Sharing out the kinetic energy in He₄H⁸⁺ as a square pyramid

Nuclei 1–4 (charge 2) are at height z = 0, 1.05 from the z axis, at azimuths 0°, 90°, 180° and 270°; nucleus 5 (charge 1) is at (0,0,0.9). They are held fixed. An electron in ℝ³, at distances r₁, …, r₅ from them, has H = −½Δ − 2/r₁ − 2/r₂ − 2/r₃ − 2/r₄ − 1/r₅ in atomic units. How well do fragments of fewer than 5 nuclei bound its ground energy E from below?

Bounds are rounded outwards (lower ones down, upper ones up). Gaps, and the percentages of them closed, come from the printed bounds.

The point group C₄v makes the sites within {1–4} equivalent. The distances are
site | to 1 | to 2 | to 3 | to 4 | to 5
1 | 0 | 1.48 | 2.1 | 1.48 | 1.38
5 | 1.38 | 1.38 | 1.38 | 1.38 | 0

If H is an average of Hamiltonians with charges on fewer sites, E is at least the average of their ground energies, since H's ground state is a trial state for each of these fragments. If each fragment's weight is shared among its images under C₄v, it's enough to match the total charges 8 on {1–4} and 1 on {5}. Single atoms do best with charge 9 each and the weights 8/9 and 1/9, which gives E ≥ −40.5. For more sites, a search with linear programs picks weights, and charges in steps of 0.5. Pairs are certified in spheroidal coordinates, larger fragments by Birman–Schwinger.

With nearest-neighbour pairs:
−½Δ − 8/r₁ − 1/r₅ (sites 1.38 apart) ≥ −32.73, weight 1
Its images average to H, so E ≥ −32.73.

With all pairs:
−½Δ − 4.5/r₁ − 4.5/r₃ (sites 2.1 apart) ≥ −12.29, weight 7/9
−½Δ − 4.5/r₁ − 4.5/r₅ (sites 1.38 apart) ≥ −13.59, weight 2/9
The charges add up: (7/9)(9) + (2/9)(4.5) = 8 on {1–4}; (2/9)(4.5) = 1 on {5}. So E ≥ −(7/9)(12.29) − (2/9)(13.59) ≥ −12.58.

With triples:
−½Δ − 3/r₁ − 2.5/r₂ − 3/r₃ (sites 1.48, 2.1, 1.48 apart) ≥ −7.99, weight 2/3
−½Δ − 3.5/r₁ − 3.5/r₃ − 3/r₅ (sites 2.1, 1.38, 1.38 apart) ≥ −10.37, weight 1/3
The charges add up: (2/3)(8.5) + (1/3)(7) = 8 on {1–4}; (1/3)(3) = 1 on {5}. So E ≥ −(2/3)(7.99) − (1/3)(10.37) ≥ −8.79.

With quadruples:
−½Δ − 2.5/r₁ − 2.5/r₂ − 2.5/r₃ − 2.5/r₄ (sites 1.48, 2.1, 1.48, 1.48, 2.1, 1.48 apart) ≥ −8.52, weight 1/2
−½Δ − 2/r₁ − 2/r₂ − 2/r₃ − 2/r₅ (sites 1.48, 2.1, 1.38, 1.48, 1.38, 1.38 apart) ≥ −6.99, weight 1/2
The charges add up: (1/2)(10) + (1/2)(6) = 8 on {1–4}; (1/2)(2) = 1 on {5}. So E ≥ −(1/2)(8.52) − (1/2)(6.99) ≥ −7.76.

All 5 nuclei together, with 17 Sturmian shells each, give −7.3386 ≤ E ≤ −7.3311 in 2.3 s. Gaps are measured from −7.3311.
fragments | site sets tried | lower | gap/(−E) | previous gap closed | added time
atoms | 2 | −40.5 | 452% | – | –
nearest-neighbour pairs | 1 | −32.73 | 346% | 23% | 0.2 s
all pairs | 3 | −12.58 | 72% | 79% | 0.1 s
triples | 3 | −8.79 | 20% | 72% | 7.8 s
quadruples | 2 | −7.76 | 5.9% | 71% | 7.3 s

By weight, the chosen pairs are 1.94 apart, against 1.56 over all 10 pairs. Searching again without one pair and its equivalents takes −12.58 to −14.42 for {1,5} and −13.38 for {1,3}. The pair bound lets each fragment choose its own state, with these uncertified moments:
state | ⟨−½Δ⟩ | ⟨1/r⟩ at 1–4 | ⟨1/r⟩ at 5
{1,3}, charges 4.5, 4.5 | 10.0 | 2.48 | –
{1,5}, charges 4.5, 4.5 | 9.37 | 2.55 | 2.55
all 5 | 1.6 | 0.996 | 0.990
On average they pay 9.86 of kinetic energy for 22.4 of attraction, where the real state pays 1.6 for 8.9.

The nuclei repel by at least 20.36, so the −12.58 from all pairs, unlike the atoms' bound, puts this geometry above −2, the energy of He⁺ and 4 distant bare nuclei.